The terms of spin 1 of g⁴ with Coulomb repulsion in a trap: a test of Hund's first rule by pair counting

Four electrons occupy the 18 states of one l = 4 shell, without spin–orbit coupling. With n_λ the number of pairs of orbital angular momentum λ,
H = 100 n₀ + 37 n₁ + 25 n₂ − 2 n₃ − 5 n₄ − 21 n₅ − 14 n₆ − 21 n₇ + 26 n₈,
scaled and rounded from Coulomb repulsion between nodeless oscillator orbitals, less its monopole part. Bound E, the lowest of the 50 terms of spin 1, and compare it with the term that Hund's rules pick.

Bounds are rounded outwards (lower ones down, upper ones up), the certificate's collected terms down, and the distance to Hund's term up. Gaps and percentages come from the printed numbers.

Hund's term ⁵N occurs once and contains the determinant with m = 4, 3, 2, 1 up. That has n₃ = 50/99, n₅ ≈ 1.68 and n₇ ≈ 3.81, so, from the unrounded numbers, E(⁵N) ≈ −116.404. Likewise m = 4, 3, 2 up and m = 4 down is a ³R state with n₅ = 9/13, n₆ = 4/15, n₇ = 43/13 and n₈ = 26/15, so E ≤ −42.6.

Minimizing ⟨H⟩ over mean n_λ ≥ 0, under conditions that every state obeys, bounds E from below. Of the 6 pairs, spin 1 makes Y = n₁ + n₃ + n₅ + n₇ = S(S + 1)/2 + 3·4·2/8 = 4 triplets. So E ≥ −112.0, at n₅ = 4 and n₆ = 2. The squares of the charge and spin multipoles of rank k ≤ 8 can't be negative: G_k = 4 + 2 Σ R_k n_λ ≥ 0 and G′_k = 12 + 2 (Σ_(λ odd) − 3 Σ_(λ even)) R_k n_λ ≥ 0, with the 6j symbol R_k = 9(−1)^λ{4 4 λ; 4 4 k}. With v particles unpaired (the seniority), the quasi-spin Casimir gives n₀ = (4 − v)(16 − v)/36. The levels divide into 4 with v = 2 and 46 with v = 4, so n₀ ≤ 7/9.

Each step imposes the violated condition that raises the bound most. Bounds come from the unrounded minima.
1. G₂ = 4 + (1540 n₀ + 1309 n₁ + 883 n₂ + 334 n₃ − 230 n₄ − 665 n₅ − 791 n₆ − 392 n₇ + 784 n₈)/770 is −83/55 there. Imposing G₂ ≥ 0 gives E ≥ −110.9, at n₄ ≈ 0.1248, n₆ ≈ 1.875 and n₇ = 4.
2. G₃ = 4 − (770 n₀ + 539 n₁ + 167 n₂ − 191 n₃ − 365 n₄ − 245 n₅ + 119 n₆ + 392 n₇ − 196 n₈)/385 is −0.534 there. Imposing G₃ ≥ 0 gives E ≥ −109.9, at n₄ ≈ 0.239, n₅ ≈ 0.236, n₆ ≈ 1.76 and n₇ ≈ 3.76.
Now all 17 hold. For a certificate, subtract the conditions with rounded multipliers, collect terms, and give all 6 pairs the lowest coefficient:
H ≥ H − 9.02 G₂ − 1.93 G₃ + 10.3 (Y − 4)
≥ −85.00 + 85.82 n₀ + 34.66 n₁ + 15.49 n₂ + 3.42 n₃ − 4.14 n₄ − 4.14 n₅ − 4.14 n₆ − 4.15 n₇ + 15.83 n₈
≥ −85.00 − 6·4.15 ≥ −109.9.

The best S = 1 vector in 62 determinants, with n_λ ≈ 0, 0.002, 0.22, 0.25, 0.75, 0.89, 1.00, 2.86, 0.02, gives E ≤ −90.7. Its excess of 19.2 over −109.9 comes from the certificate's terms (multiplier times value in the unrounded state), led by 9.02·0.916 for G₂ (43%), 19.64·0.223 for n₂ (23%), 1.93·2.09 for G₃ (21%), 7.57·0.250 for n₃ (10%) and 19.98·0.0240 for n₈ (2%). The other 1% is rounding and smaller terms. The linear program (2 ms) leaves a gap of 74% of 25.8, that vector's distance to ⁵N. For O cubic in the fermion operators, O†O + OO† ≥ 0 has no three-body part. These T1 and T2 conditions (0.1 s) raise the bound to −101.5 (gap 42%).
So 14.9 ≤ E − E(⁵N) ≤ 25.8, with the lower bound from the run with T1 and T2, whose own certificate isn't printed. The terms of spin 1 obey Hund's first rule, as the sum rules already show.

Lower and upper bounds on the lowest term of each spin, measured from ⁵N:
S | how many | linear program | + T1, T2 | at most
2 | 12 | −9.6 | −5.4 | 0.0
1 | 50 | 6.5 | 14.9 | 25.8
0 | 42 | 18.9 | 26.9 | 42.2
The ground state has S = 2, and a change of spin costs at least 14.9.